Pairing the squares of a quadratic Hamiltonian

A particle in the plane has coordinates x, y and momenta p, q, with [x, p] = [y, q] = i. Find the lowest energy E₀ of H = (p − 3y)² + (y + q)² + (2x − 2y)² + (2x + 2y − p)².

E₀ is rounded down, and the product state's energy is rounded up. Percentages come from the rounded numbers as printed.

Number the squared operators in order, with [Lⱼ, Lₖ] = icⱼₖ. Then Lⱼ² + Lₖ² ≥ |cⱼₖ|, the difference being (Lⱼ ± iLₖ)†(Lⱼ ± iLₖ). The pairings give
  c₁₂ = −3 and c₃₄ = −2: H ≥ 5
  c₁₃ = −2 and c₄₂ = 2: H ≥ 4
  c₁₄ = −2 and c₂₃ = 2: H ≥ 4

Rotating L₂, L₃ and L₄ keeps H, and turns the first pairing's bound into n·(e ± b) for any unit vector n, where e and b are the two columns above. A rotation of all four makes two pairs that commute with each other, so the best n is sharp. Here e + b = (−5, 0, 0) and e − b = (−1, −4, −4), with squared lengths 25 and 33. So E₀ = √33 > 5.744.

With symmetrized products, H = 8x² − 4xp + 18y² − 10yp + 2yq + 2p² + q². The best centred product state has √(8·2 − 2²) + √(18·1 − 1²) = 2√3 + √17 < 7.588, which is 32% too high, while the best plain pairing, 5, is 13% too low.